Local energies for the three-state quantum Potts model on the complete graph of five sites

The bonds ⟨ij⟩ are 1–2, 1–3, 1–4, 1–5, 2–3, 2–4, 2–5, 3–4, 3–5, 4–5. Each site has one of three colours. A bond with equal colours has energy J, and each change of one site's colour has amplitude −h. Enclose the lowest eigenvalue E₀ for
  (a) J = 3; h = 2
  (b) J = −2; h = 3

Bounds are rounded outwards (lower ones down, upper ones up). Percentages come from the rounded numbers as printed.

(a) No off-diagonal element is positive, so by Perron–Frobenius some ground state is nonnegative and has every symmetry. Up to the site permutations (1 2 3 4 5) and (1 2), and renaming the colours, the amplitudes (with their weights) are ψ₁ on AAAAA (3), ψ₂ on AAAAB (30), ψ₃ on AAABB (60), ψ₄ on AAABC (60), ψ₅ on AABBC (90). The weight w counts the configurations that share an amplitude. H is symmetric for the squared norm Σ wψ², and ⟨H⟩ = Σ wψ(Hψ)/Σ wψ². On the amplitudes, H acts as
  (Hψ)₁ = 30ψ₁ − 20ψ₂
  (Hψ)₂ = −2ψ₁ + 16ψ₂ − 8ψ₃ − 8ψ₄
  (Hψ)₃ = −4ψ₂ + 6ψ₃ − 4ψ₄ − 6ψ₅
  (Hψ)₄ = −4ψ₂ − 4ψ₃ + 9ψ₄ − 12ψ₅
  (Hψ)₅ = −4ψ₃ − 8ψ₄ − 2ψ₅
The row sums are 10, −2, −8, −11, −14, so E₀ ≥ −14 (Gershgorin).

For any positive ψ, the lowest level is a weighted average of the entry-by-entry ratios Hψ/ψ, as the overlap of ψ with that nonnegative ground state shows. So the least ratio is a lower bound (Barta), while ⟨H⟩ is an upper bound. ψ = (2, 3, 4, 5, 6) gives Hψ = (0, −28, −44, −55, −68), with ratios of about 0, −9.33, −11, −11, −11.33. The least gives E₀ ≥ −34/3 ≥ −11.3334, and ⟨H⟩ = (−2520 − 10560 − 16500 − 36720)/(12 + 270 + 960 + 1500 + 3240) ≤ −11.0832.

ψ = (16, 32, 46, 58, 71) gives Hψ = (−160, −352, −510, −642, −790), with ratios of about −10, −11, −11.09, −11.07, −11.13. The least gives E₀ ≥ −790/71 ≥ −11.1268, and ⟨H⟩ = (−7680 − 337920 − 1407600 − 2234160 − 5048100)/(768 + 30720 + 126960 + 201840 + 453690) ≤ −11.1003.

Hence −11.1268 ≤ E₀ ≤ −11.1003, a gap of 0.15% of the trial energy's depth below the best unsymmetrized configuration (at 6). Numerically (uncertified) E₀ ≈ −11.1005, so the lower bound has over 99% of the slack.

(b) Now
  (Hψ)₁ = −20ψ₁ − 30ψ₂
  (Hψ)₂ = −3ψ₁ − 15ψ₂ − 12ψ₃ − 12ψ₄
  (Hψ)₃ = −6ψ₂ − 17ψ₃ − 6ψ₄ − 9ψ₅
  (Hψ)₄ = −6ψ₂ − 6ψ₃ − 6ψ₄ − 18ψ₅
  (Hψ)₅ = −6ψ₃ − 12ψ₄ − 16ψ₅
The row sums are −50, −42, −38, −36, −34, so E₀ ≥ −50.

ψ = (6, 4, 3, 3, 3) gives Hψ = (−240, −150, −120, −114, −102), with ratios −40, −37.5, −40, −38, −34. The least gives E₀ ≥ −40, and ⟨H⟩ = (−4320 − 18000 − 21600 − 20520 − 27540)/(108 + 480 + 540 + 540 + 810) = −2190/59 ≤ −37.1186.

ψ = (19, 11, 8, 7, 6) gives Hψ = (−710, −402, −298, −264, −228), with ratios of about −37.37, −36.55, −37.25, −37.71, −38. The least gives E₀ ≥ −38, and ⟨H⟩ = (−40470 − 132660 − 143040 − 110880 − 123120)/(1083 + 3630 + 3840 + 2940 + 3240) ≤ −37.3427.

ψ = (64, 37, 28, 25, 22) gives Hψ = (−2390, −1383, −1046, −936, −820), with ratios of about −37.34, −37.38, −37.36, −37.44, −37.27. The least gives E₀ ≥ −37.44, and ⟨H⟩ = (−458880 − 1535130 − 1757280 − 1404000 − 1623600)/(12288 + 41070 + 47040 + 37500 + 43560) ≤ −37.3579.

Hence −37.44 ≤ E₀ ≤ −37.3579, a gap of 0.47% of the trial energy's depth below the best unsymmetrized configuration (at −20). Numerically E₀ ≈ −37.3580, so the lower bound has over 99% of the slack.